Stretching zero-point energy of 1,2-dibromoethane

Consider the 7 bonds of 1,2-dibromoethane (SMILES BrCCBr), with the dihedral Br–C–C–Br near 180°, leaving out all other motion: 1 and 2 are C–Br (1.973 Å, a = 1.56 Å⁻¹); 3 is C–C (1.511 Å, a = 1.77 Å⁻¹); 4, 5, 6 and 7 are C–H (1.096 Å, a = 1.94 Å⁻¹). With Δrᵢ a bond's extension and aᵢ its Morse parameter, let xᵢ = aᵢΔrᵢ ∈ ℝ, pᵢ = −i∂/∂xᵢ and yᵢ = 1 − exp(−xᵢ). Wilson's kinetic matrix and B3LYP/def2-SVP force constants, rounded and without couplings under 0.4%, give symmetric matrices g and f. In cm⁻¹, H = p·gp + y·fy, with

p·gp = 3.94(p₁² + p₂²) + 8.8p₃² + 68.2(p₄² + p₅² + p₆² + p₇²) − 2.6(p₁p₃ + p₂p₃) − 2.4(p₁p₄ + p₁p₅ + p₂p₆ + p₂p₇) − 3.6(p₃p₄ + p₃p₅ + p₃p₆ + p₃p₇ + p₄p₅ + p₆p₇),
y·fy = 26300(y₁² + y₂²) + 37700y₃² + 36500(y₄² + y₅² + y₆² + y₇²) + 850y₁y₂ + 4000(y₁y₃ + y₂y₃) + 480(y₁y₄ + y₁y₅ + y₂y₆ + y₂y₇) + 790(y₃y₄ + y₃y₅ + y₃y₆ + y₃y₇).

Bound its lowest eigenvalue E. All claims are about this model, not about experiment.

Bounds, including any figure marked "at least", are rounded outwards (lower ones down, upper ones up); within lower bounds, ε and d·η/2 are rounded up, and the bonds' energies down. The percentages below come from the printed numbers.

Uncoupled, each bond would be a Morse oscillator with energy √(gᵢᵢfᵢᵢ) − gᵢᵢ/4, in all 2·320.919 + 573.786 + 4·1560.702 = 7458.432. Since |2gᵢⱼpᵢpⱼ| ≤ ε(gᵢᵢpᵢ² + gⱼⱼpⱼ²) for ε = |gᵢⱼ|/√(gᵢᵢgⱼⱼ), and likewise for f, paying for the cross terms leaves the shares (0.631, 0.631, 0.262, 0.825, 0.825, 0.825, 0.825) of the gᵢᵢ and (0.903, 0.903, 0.828, 0.981, 0.981, 0.981, 0.981) of the fᵢᵢ. So E ≥ 2·242.36 + 267.69 + 4·1405.31 = 6373.65, and with one quantum in bond 1 the next level is at least 6854.65.

Completing a square with any vector field F(x) gives p·gp ≥ div F − F·g⁻¹F. Take F = N(y − η) for a matrix N with diagonal d, so that div F = Σdᵢ(1 − yᵢ), and put η = f⁻¹d/2. What remains is a quadratic form, and

E ≥ tr N − d·η/2 whenever f − Nᵀg⁻¹N ⪰ 0.

For N = diag(222.5, 222.5, 361.1, 1480.2, 1480.2, 1480.2, 1480.2) that matrix has the pivots 12800, 12800, 20200, 3320, 2260, 2600, 6.43, and E ≥ 6726.9 − 61.28. The choice N = √(gf) makes the matrix vanish. Its trace is half the sum of the harmonic frequencies 604.1, 635.0, 1141.8, 3113.6, 3115.3, 3196.9, 3196.9, which before their rounding is at least 7501.791. It has d = (314.43, 314.43, 564.89, 1577.01, 1577.01, 1577.01, 1577.01) and η = (0.00504, 0.00504, 0.00606, 0.0215, 0.0215, 0.0215, 0.0215), whose unrounded values give d·η/2 ≤ 71.121.

From above, take the product of exp(−bᵢ(1 − mᵢ)xᵢ + bᵢyᵢ), with b = (81.7, 81.7, 65.45, 23.13, 23.13, 23.13, 23.13) and means ⟨y⟩ = m = (0.00517, 0.00517, 0.00619, 0.0215, 0.0215, 0.0215, 0.0215). Its energy is 3693.53 (kinetic) + 3694.69 (variances) + 71.25 (m·fm). Ritz's method multiplies it by polynomials in y. Each distance below is to the best opposite bound, 7430.670 or 7430.754, relative to the anharmonic correction 71.121.

method | bound | distance | time
N diagonal | ≥ 6665.62 | 1080% | 30 ms
N on bonds that meet (31 entries) | ≥ 7424.8 | 8.4% | 60 ms
N full (49 entries) | ≥ 7430.670 | 0.12% | 30 ms
degree 0 (1 function) | ≤ 7459.5 | 41% | 50 ms
degree 2 (36 functions) | ≤ 7431.9 | 1.7% | 50 ms
degree 4 (330 functions) | ≤ 7430.80 | 0.18% | 70 ms
degree 6 (1716 functions) | ≤ 7430.755 | 0.12% | 100 ms
degree 8 (6435 functions) | ≤ 7430.754 | 0.12% | 400 ms

Temple's inequality cannot start, since 6854.65 is 576 below the trial energy. So 7430.670 ≤ E ≤ 7430.754 for 1,2-dibromoethane, and the uncoupled value is too high by at least 27.

Forcing some entries of N to zero, and maximizing its trace again, shows what the 5 kinds of pair with the largest |NᵢⱼNⱼᵢ| are worth; the loss is the fall in the lower bound. Couplings are relative to the geometric mean of the diagonal, and the correlation of the y's is the Ritz state's.

pairs | bonds | in g | in f | correlation | loss
(1,3) (2,3) | C–Br, C–C | −0.221 | 0.064 | −0.141 | 110
(3,4) (3,5) (3,6) (3,7) | C–C, C–H | −0.073 | 0.011 | −0.038 | 120
(4,5) (6,7) | C–H, C–H | −0.026 | 0 | −0.013 | 83
(1,4) (1,5) (2,6) (2,7) | C–Br, C–H | −0.073 | 0.008 | −0.031 | 130
(1,2) | C–Br, C–Br | 0 | 0.016 | −0.015 | 3.0

For other masses, recalculate the full N, and the Ritz value at degree 8 with b and m adapted to the new g. A deuteron on bond 4 makes g₄₄ = 36.75 and 7016.890 ≤ E ≤ 7016.980.

Gaps and ratios use the printed bounds unless stated. Intermediate decimals and uncertified values are each rounded from full precision. The final lower bound is that of the full N, kept to eight decimals.